A Schur complement for the quantum Fredrickson–Andersen model on a hexagon

The bonds ⟨ij⟩ are 1–2, 1–6, 2–3, 3–4, 4–5, 5–6. Each site is 0 or 1 (excited, at energy δ), and at least one is excited. A site flips with amplitude −g times its number of excited neighbours. Enclose the lowest eigenvalue E₀ for
  (a) g = 1; δ = 3
  (b) g = 1; δ = 8
  (c) g = 1; δ = 4

Bounds, including intermediate ones, are rounded outwards (lower ones down, upper ones up). Percentages come from the rounded numbers as printed.

(a) No off-diagonal element is positive, so by Perron–Frobenius some ground state is nonnegative and has every symmetry. Up to the site permutations (1 2 3 4 5 6) and (1 3)(4 6), the amplitudes (with their weights) are ψ₁ on 100000 (6), ψ₂ on 110000 (6), ψ₃ on 101000 (6), ψ₄ on 100100 (3), ψ₅ on 111000 (6), ψ₆ on 110100 (12), ψ₇ on 101010 (2), ψ₈ on 111100 (6), ψ₉ on 111010 (6), ψ₁₀ on 110110 (3), ψ₁₁ on 111110 (6), ψ₁₂ on 111111 (1). The weight w counts the configurations that share an amplitude. H is symmetric for the squared norm Σ wψ², and ⟨H⟩ = Σ wψ(Hψ)/Σ wψ². On the amplitudes, H acts as
  (Hψ)₁ = 3ψ₁ − 2ψ₂
  (Hψ)₂ = −2ψ₁ + 6ψ₂ − 2ψ₅
  (Hψ)₃ = 6ψ₃ − 2ψ₅ − 2ψ₆
  (Hψ)₄ = 6ψ₄ − 4ψ₆
  (Hψ)₅ = −2ψ₂ − 2ψ₃ + 9ψ₅ − 2ψ₈
  (Hψ)₆ = −ψ₃ − ψ₄ + 9ψ₆ − 2ψ₈ − ψ₉ − ψ₁₀
  (Hψ)₇ = 9ψ₇ − 6ψ₉
  (Hψ)₈ = −2ψ₅ − 4ψ₆ + 12ψ₈ − 2ψ₁₁
  (Hψ)₉ = −2ψ₆ − 2ψ₇ + 12ψ₉ − 4ψ₁₁
  (Hψ)₁₀ = −4ψ₆ + 12ψ₁₀ − 4ψ₁₁
  (Hψ)₁₁ = −2ψ₈ − 4ψ₉ − 2ψ₁₀ + 15ψ₁₁ − 2ψ₁₂
  (Hψ)₁₂ = −12ψ₁₁ + 18ψ₁₂

Single out ψ₁, which has the lowest diagonal entry. Call its index a, and write Hₐₖ for the coefficient of ψₖ in (Hψ)ₐ. The block Q of the other amplitudes has no positive off-diagonal element. So for any positive vector u, it exceeds the diagonal matrix of the ratios dₖ = (Qu)ₖ/uₖ by a sum of squares. Eliminating those amplitudes then proves H ≥ E, if E is below every dₖ and Σₖ HₐₖHₖₐ/(dₖ − E) ≤ Hₐₐ − E. With u = (1, …, 1) the ratios are 4, 2, 2, 3, 3, 3, 4, 4, 4, 5, 6, and E = 1.43 passes:
  4/(4 − 1.43) ≤ 1.5565 ≤ 3 − 1.43 = 1.57.

With u = (7, 3, 2, 4, 2, 2, 2, 2, 2, 2, 2) the ratios are 34/7, 2, 2, 3, 5/2, 3, 2, 4, 4, 5, 6, and E = 1.72 passes:
  4/(34/7 − 1.72) ≤ 1.2751 ≤ 3 − 1.72 = 1.28.

For an upper bound, ψ = (30, 17, 4, 1, 6, 2, 1, 2, 1, 1, 1, 1) has Hψ = (56, 30, 8, −2, 8, 7, 3, 2, 2, 0, 3, 6) and ⟨H⟩ = (10080 + 3060 + 192 − 6 + 288 + 168 + 6 + 24 + 12 + 18 + 6)/(5400 + 1734 + 96 + 3 + 216 + 48 + 2 + 24 + 6 + 3 + 6 + 1) = 4616/2513 ≤ 1.8369. Second-order perturbation theory, Hₐₐ − Σₖ HₐₖHₖₐ/(Hₖₖ − Hₐₐ), gives 3 − 4/3 ≈ 1.667, provably too low.

Hence 1.72 ≤ E₀ ≤ 1.8369, a gap of 10% of the trial energy's depth below the best unsymmetrized configuration (at 3). Numerically (uncertified) E₀ ≈ 1.8312, so the lower bound has 95% of the slack.

(b) Now
  (Hψ)₁ = 8ψ₁ − 2ψ₂
  (Hψ)₂ = −2ψ₁ + 16ψ₂ − 2ψ₅
  (Hψ)₃ = 16ψ₃ − 2ψ₅ − 2ψ₆
  (Hψ)₄ = 16ψ₄ − 4ψ₆
  (Hψ)₅ = −2ψ₂ − 2ψ₃ + 24ψ₅ − 2ψ₈
  (Hψ)₆ = −ψ₃ − ψ₄ + 24ψ₆ − 2ψ₈ − ψ₉ − ψ₁₀
  (Hψ)₇ = 24ψ₇ − 6ψ₉
  (Hψ)₈ = −2ψ₅ − 4ψ₆ + 32ψ₈ − 2ψ₁₁
  (Hψ)₉ = −2ψ₆ − 2ψ₇ + 32ψ₉ − 4ψ₁₁
  (Hψ)₁₀ = −4ψ₆ + 32ψ₁₀ − 4ψ₁₁
  (Hψ)₁₁ = −2ψ₈ − 4ψ₉ − 2ψ₁₀ + 40ψ₁₁ − 2ψ₁₂
  (Hψ)₁₂ = −12ψ₁₁ + 48ψ₁₂

Single out ψ₁. With u = (1, …, 1) the ratios are 14, 12, 12, 18, 18, 18, 24, 24, 24, 30, 36, and E = 7.39 passes:
  4/(14 − 7.39) ≤ 0.6052 ≤ 8 − 7.39 = 0.61.

With u = (3, 1, 1, 1, 1, 1, 1, 1, 1, 1, 1) the ratios are 46/3, 12, 12, 14, 18, 18, 24, 24, 24, 30, 36, and E = 7.49 passes:
  4/(46/3 − 7.49) ≤ 0.5100 ≤ 8 − 7.49 = 0.51.

For an upper bound, ψ = (28, 7, 0, 0, 1, 0, 0, 0, 0, 0, 0, 0) has Hψ = (210, 54, −2, 0, 10, 0, 0, −2, 0, 0, 0, 0) and ⟨H⟩ = (35280 + 2268 + 60)/(4704 + 294 + 6) = 3134/417 ≤ 7.5156. Second-order perturbation theory gives 8 − 1/2 = 7.5, within the bounds.

Hence 7.49 ≤ E₀ ≤ 7.5156, a gap of 5.3% of the trial energy's depth below the best unsymmetrized configuration (at 8). Numerically E₀ ≈ 7.5142, so the lower bound has 95% of the slack.

(c) Now
  (Hψ)₁ = 4ψ₁ − 2ψ₂
  (Hψ)₂ = −2ψ₁ + 8ψ₂ − 2ψ₅
  (Hψ)₃ = 8ψ₃ − 2ψ₅ − 2ψ₆
  (Hψ)₄ = 8ψ₄ − 4ψ₆
  (Hψ)₅ = −2ψ₂ − 2ψ₃ + 12ψ₅ − 2ψ₈
  (Hψ)₆ = −ψ₃ − ψ₄ + 12ψ₆ − 2ψ₈ − ψ₉ − ψ₁₀
  (Hψ)₇ = 12ψ₇ − 6ψ₉
  (Hψ)₈ = −2ψ₅ − 4ψ₆ + 16ψ₈ − 2ψ₁₁
  (Hψ)₉ = −2ψ₆ − 2ψ₇ + 16ψ₉ − 4ψ₁₁
  (Hψ)₁₀ = −4ψ₆ + 16ψ₁₀ − 4ψ₁₁
  (Hψ)₁₁ = −2ψ₈ − 4ψ₉ − 2ψ₁₀ + 20ψ₁₁ − 2ψ₁₂
  (Hψ)₁₂ = −12ψ₁₁ + 24ψ₁₂

Single out ψ₁. With u = (1, …, 1) the ratios are 6, 4, 4, 6, 6, 6, 8, 8, 8, 10, 12, and E = 2.76 passes:
  4/(6 − 2.76) ≤ 1.2346 ≤ 4 − 2.76 = 1.24.

With u = (2, 1, 1, 1, 1, 1, 1, 1, 1, 1, 1) the ratios are 7, 4, 4, 4, 6, 6, 8, 8, 8, 10, 12, and E = 3 passes:
  4/(7 − 3) ≤ 1.0000 ≤ 4 − 3 = 1.

For an upper bound, ψ = (18, 8, 1, 0, 2, 0, 0, 0, 0, 0, 0, 0) has Hψ = (56, 24, 4, 0, 6, −1, 0, −4, 0, 0, 0, 0) and ⟨H⟩ = (6048 + 1152 + 24 + 72)/(1944 + 384 + 6 + 24) = 1216/393 ≤ 3.0942. Second-order perturbation theory gives 4 − 1 = 3, within the bounds.

Hence 3 ≤ E₀ ≤ 3.0942, a gap of 10% of the trial energy's depth below the best unsymmetrized configuration (at 4). Numerically E₀ ≈ 3.0881, so the lower bound has 94% of the slack.